Sharing the kinetic energy among the terms of the potential 10r^(3/2) + r²

In the continuum in three dimensions, H = −∇² + V(r) (ħ = 1, mass ½), with V(r) = 10r^(3/2) + r². Bound the lowest level E for ℓ = 1, ℓ = 3 and ℓ = 5 by splitting H into two one-term problems. Errors, in brackets, are relative to the kinetic energy.

Bounds are rounded outwards (lower ones down, upper ones up), and the scaled levels ε are rounded down. Errors come from the printed numbers.

Give each term a share x of T = −∇². The lowest level of a sum is at least the sum of the lowest levels, which by scaling are 10^(4/7) x^(3/7) ε for 10r^(3/2) and √x ε for r². Each ε is the level for coefficients of unit size. It depends on λ, where the centrifugal term is (λ² − ¼)/r². For r², ε = 2 + 2λ. Validated node counts bound ε from below in the other cases. The best shares make ⟨T⟩ equal in the pieces' own ground states. Next, λ²/r² can have its own shares y, so that a piece's kinetic part is proportional to x(−d²/dr² − 1/(4r²)) + yλ²/r², and its own λ is λ√(y/x). The best y make the pieces agree on ⟨1/r²⟩ too. Moments are uncertified, as is a piece's slack, which is its energy in the true state minus its lowest level. Errors are measured from the middle of the true level's interval.

For ℓ = 1, λ = 1.5, and the true level has 16.733813 < E < 16.733814, ⟨T⟩ ≈ 7.29 and ⟨1/r²⟩ ≈ 1.99. With ε = 4.25082 and 5, equal shares give 11.773 + 3.536, or E ≥ 15.30 (20%), and ⟨T⟩ ≈ 10.1 and 3.54. Shares 0.883 and 0.117 give 15.02248 + 1.71026, or E ≥ 16.7327 (0.015%), with ⟨T⟩ ≈ 7.29 and 7.31, and ⟨1/r²⟩ ≈ 1.99 and 1.95. With both kinds of share:
term | x | y | own λ | ε | level | ⟨1/r²⟩
10r^(3/2) | 0.87 | 0.887 | 1.5146 | 4.27257 | 15.0036677 | 1.99
r² | 0.13 | 0.113 | 1.3985 | 4.79697 | 1.7295721 | 1.98
This sums to E ≥ 16.73323 (0.0080%), so y removes 48% of the error. The radial function r exp(−½(r/b)²) has ⟨H⟩ ≈ 2.5/b² + 19.17686b^(3/2) + 2.5b². At b = 0.585 that is 7.30514 + 8.58047 + 0.85556, so E ≤ 16.7412 (0.10%). The radial function r exp(−½(r/b)^1.9) has ⟨H⟩ ≈ 2.2370047/b² + 20.8248b^(3/2) + 2.796367b². At b = 0.554 that is 7.288655 + 8.587080 + 0.858250, so E ≤ 16.73399 (0.0024%).

For ℓ = 3, λ = 3.5, and the true level has 28.179359 < E < 28.179360, ⟨T⟩ ≈ 12.3 and ⟨1/r²⟩ ≈ 0.791. With ε = 7.10007 and 9, equal shares give 19.66 + 6.36, or E ≥ 26.0 (18%), and ⟨T⟩ ≈ 16.9 and 6.36. Shares 0.866 and 0.134 give 24.88360 + 3.29454, or E ≥ 28.1781 (0.010%), with ⟨T⟩ ≈ 12.3 and 12.3, and ⟨1/r²⟩ ≈ 0.793 and 0.781. With both kinds of share:
term | x | y | own λ | ε | level | ⟨1/r²⟩
10r^(3/2) | 0.85 | 0.87 | 3.5409 | 7.15615 | 24.880493 | 0.791
r² | 0.15 | 0.13 | 3.2583 | 8.51664 | 3.298480 | 0.792
This sums to E ≥ 28.17897 (0.0032%), so y removes 69% of the error. The radial function r³ exp(−½(r/b)^1.9) has ⟨H⟩ ≈ 3.9189592/b² + 33.560236b^(3/2) + 5.169914b². At b = 0.564 that is 12.320052 + 14.214895 + 1.644529, so E ≤ 28.17948 (0.00098%).

For ℓ = 5, λ = 5.5, and the true level has 38.9922294 < E < 38.9922295, ⟨T⟩ ≈ 17.1 and ⟨1/r²⟩ ≈ 0.481. With ε = 9.76623 and 13, equal shares give 27.05 + 9.19, or E ≥ 36.2 (16%), and ⟨T⟩ ≈ 23.2 and 9.19. Shares 0.855 and 0.145 give 34.04067 + 4.95025, or E ≥ 38.9909 (0.0078%), with ⟨T⟩ ≈ 17.1 and 17.1, and ⟨1/r²⟩ ≈ 0.482 and 0.477. With both kinds of share:
term | x | y | own λ | ε | level | ⟨1/r²⟩
10r^(3/2) | 0.84 | 0.857 | 5.5554 | 9.83818 | 34.032324 | 0.481
r² | 0.16 | 0.143 | 5.1996 | 12.3992 | 4.959680 | 0.481
This sums to E ≥ 38.99200 (0.0013%), so y removes 83% of the error. The radial function r⁵ exp(−½(r/b)^1.9) has ⟨H⟩ ≈ 5.56073043/b² + 45.0985683b^(3/2) + 7.6007855b². At b = 0.571 that is 17.0553103 + 19.4588387 + 2.4781677, so E ≤ 38.992317 (0.00051%).